The order of the low levels of two electrons on five charges 2/3 (regular pentagon, R = 2.5 bohr)

Two electrons move in the continuum around fixed point charges: X(1), X(2), X(3), X(4) and X(5) go round a regular pentagon of side R, where R = 2.5. In atomic units Ĥ = h₁ + h₂ + 1/r₁₂, with h = −∇²/2 − (2/3)/r_X(1) − (2/3)/r_X(2) − (2/3)/r_X(3) − (2/3)/r_X(4) − (2/3)/r_X(5). Energies omit the Coulomb energy among the centres, 5·(4/9)/2.5 + 5·(4/9)/4.045 ≈ 1.438. The point group is D5h, with X(1) at (2.13, 0, 0) and the others placed by symmetry. Levels are numbered 1¹A₁′, 2¹A₁′, … in each sector. How much of their order can be proved?

Bounds are rounded outwards (lower ones down, upper ones up). Gaps come from the printed numbers.

The states of h below −0.271 are counted by the eigenvalues above 1 of its Birman–Schwinger kernel. Expanding that in 1425 Sturmians, with a bound on the rest, shows that eigenvalue number 29 is at most 0.959, so there are only 28: 5×a₁′ + 4×e₁′ + 3×a₂″ + 3×e₂′ + 2×e₁″ + e₂″. Gaussian orbitals |i⟩ approximate those, and 2×e₂′ + 2×a₁′ + e₁″ + e₁′ more allow for correlation. Bounds on their residuals prove h ≥ Σ eᵢ|i⟩⟨i| − 0.271(1 − P), where P projects on all 38. These are the main ones used below, with their radius about the centre of charge and their e:

orbital | √⟨r²⟩ | e
1a₁′ | 2.18 | −1.2468
1e₁′ | 2.67 | −0.9934
1a₂″ | 3.15 | −0.7323
1e₂′ | 3.31 | −0.6828
2a₁′ | 4.1 | −0.6118
1e₁″ | 4.2 | −0.5191
3a₁′ | 4.3 | −0.5140
2e₁′ | 5.4 | −0.4737

Without repulsion a configuration has its bare energy, the sum of its e. A state with an electron outside P is only known to lie above −1.2468 − 0.271 = −1.5178, a ceiling on every bound from these orbitals. Bazley's projection restores part of the repulsion: by Cauchy–Schwarz, 1/r₁₂ is at least the operator that is (Q r₁₂ Q)⁻¹ on a set Q of configurations and 0 elsewhere, so that replacement lowers every level. Here Q holds all 1444 products, and the true Ĥ in the same space gives upper bounds (22 s). Each gap is relative to the level's distance below the one-electron ion at −1.247.

level | leading configuration (uncertified) | its bare energy | lower | upper | gap
1¹A₁′ | (1a₁′)² 91% | −1.2468 − 1.2468 = −2.4936 | −2.115 | −2.107 | 0.93%
1³E₁′ | 1a₁′ 1e₁′ 97% | −1.2468 − 0.9934 = −2.2402 | −1.959 | −1.956 | 0.42%
1¹E₁′ | 1a₁′ 1e₁′ 88% | −1.2468 − 0.9934 = −2.2402 | −1.828 | −1.815 | 2.3%
1¹E₂′ | (1e₁′)² 60% | −0.9934 − 0.9934 = −1.9868 | −1.728 | −1.726 | 0.42%
1³A₂″ | 1a₁′ 1a₂″ 94% | −1.2468 − 0.7323 = −1.9791 | −1.706 | −1.699 | 1.5%
1³A₂′ | (1e₁′)² 97% | −0.9934 − 0.9934 = −1.9868 | −1.690 | −1.687 | 0.68%
1¹A₂″ | 1a₁′ 1a₂″ 85% | −1.2468 − 0.7323 = −1.9791 | −1.665 | −1.652 | 3.2%
1³E₂′ | 1a₁′ 1e₂′ 94% | −1.2468 − 0.6828 = −1.9296 | −1.650 | −1.644 | 1.5%
1³A₁′ | 1a₁′ 2a₁′ 88% | −1.2468 − 0.6118 = −1.8586 | −1.623 | −1.620 | 0.80%
2¹A₁′ | (1e₁′)² 72% | −0.9934 − 0.9934 = −1.9868 | −1.621 | −1.605 | 4.5%
3¹A₁′ | 1a₁′ 2a₁′ 66% | −1.2468 − 0.6118 = −1.8586 | −1.590 | −1.584 | 1.8%
2¹E₂′ | 1a₁′ 1e₂′ 44% | −1.2468 − 0.6828 = −1.9296 | −1.558 | −1.542 | 5.4%
1¹E₁″ | 1a₁′ 1e₁″ 76% | −1.2468 − 0.5191 = −1.7659 | −1.547 | −1.542 | 1.7%
1³E₁″ | 1a₁′ 1e₁″ 85% | −1.2468 − 0.5191 = −1.7659 | −1.539 | −1.533 | 2.1%
2³A₁′ | 1a₁′ 3a₁′ 85% | −1.2468 − 0.5140 = −1.7608 | −1.532 | −1.525 | 2.5%
2³E₁′ | 1a₁′ 2e₁′ 89% | −1.2468 − 0.4737 = −1.7205 | −1.530 | −1.527 | 1.1%

The same calculation puts every other level at −1.524 or above, so exactly 4·1 + 4·2 + 4·3 + 4·6 = 48 states lie lower, counting each level's spin and spatial degeneracy. The proved order is 1¹A₁′ < 1³E₁′ < 1¹E₁′ < 1¹E₂′ < 1³A₂″ < 1³A₂′ < 1¹A₂″ < 1³E₂′ < {1³A₁′, 2¹A₁′} < 3¹A₁′ < {2¹E₂′, 1¹E₁″} < 1³E₁″ < {2³A₁′, 2³E₁′}, with overlapping enclosures in braces. Repulsion puts 1³E₂′ below 2¹A₁′, although 1a₁′ 1e₂′ starts 0.0572 above (1e₁′)².

Separate Temple–Lehmann bounds with correlated Gaussians narrow 1¹A₁′ to [−2.10903108, −2.10902951], 1³E₁′ to [−1.95680479, −1.95679636], 1¹E₁′ to [−1.8182013, −1.8181724], 2¹A₁′ to [−1.60906, −1.60890] and 3¹A₁′ to [−1.58578, −1.58561]. That sharpens the order to 1¹A₁′ < 1³E₁′ < 1¹E₁′ < 1¹E₂′ < 1³A₂″ < 1³A₂′ < 1¹A₂″ < 1³E₂′ < 1³A₁′ < 2¹A₁′ < 3¹A₁′ < {2¹E₂′, 1¹E₁″} < 1³E₁″ < {2³A₁′, 2³E₁′}.

Where one configuration makes up at least half of both a triplet and a singlet of the same symmetry, the best of these enclosures test Hund's rule. The means are those of the pure configuration in each spin:

configuration | levels | ⟨r₁₂⟩ | ⟨1/r₁₂⟩ | singlet − triplet | lower level
1a₁′ 1e₁′ | 1³E₁′, 1¹E₁′ | 3.77, 2.59 | 0.299, 0.503 | [0.13859506, 0.13863239] | triplet
1a₁′ 1a₂″ | 1³A₂″, 1¹A₂″ | 3.82, 3.31 | 0.300, 0.384 | [0.034, 0.054] | triplet
1a₁′ 2a₁′ | 1³A₁′, 3¹A₁′ | 4.37, 4.20 | 0.268, 0.343 | [0.03422, 0.03739] | triplet
1a₁′ 1e₁″ | 1³E₁″, 1¹E₁″ | 4.45, 4.39 | 0.261, 0.284 | [−0.014, −0.003] | singlet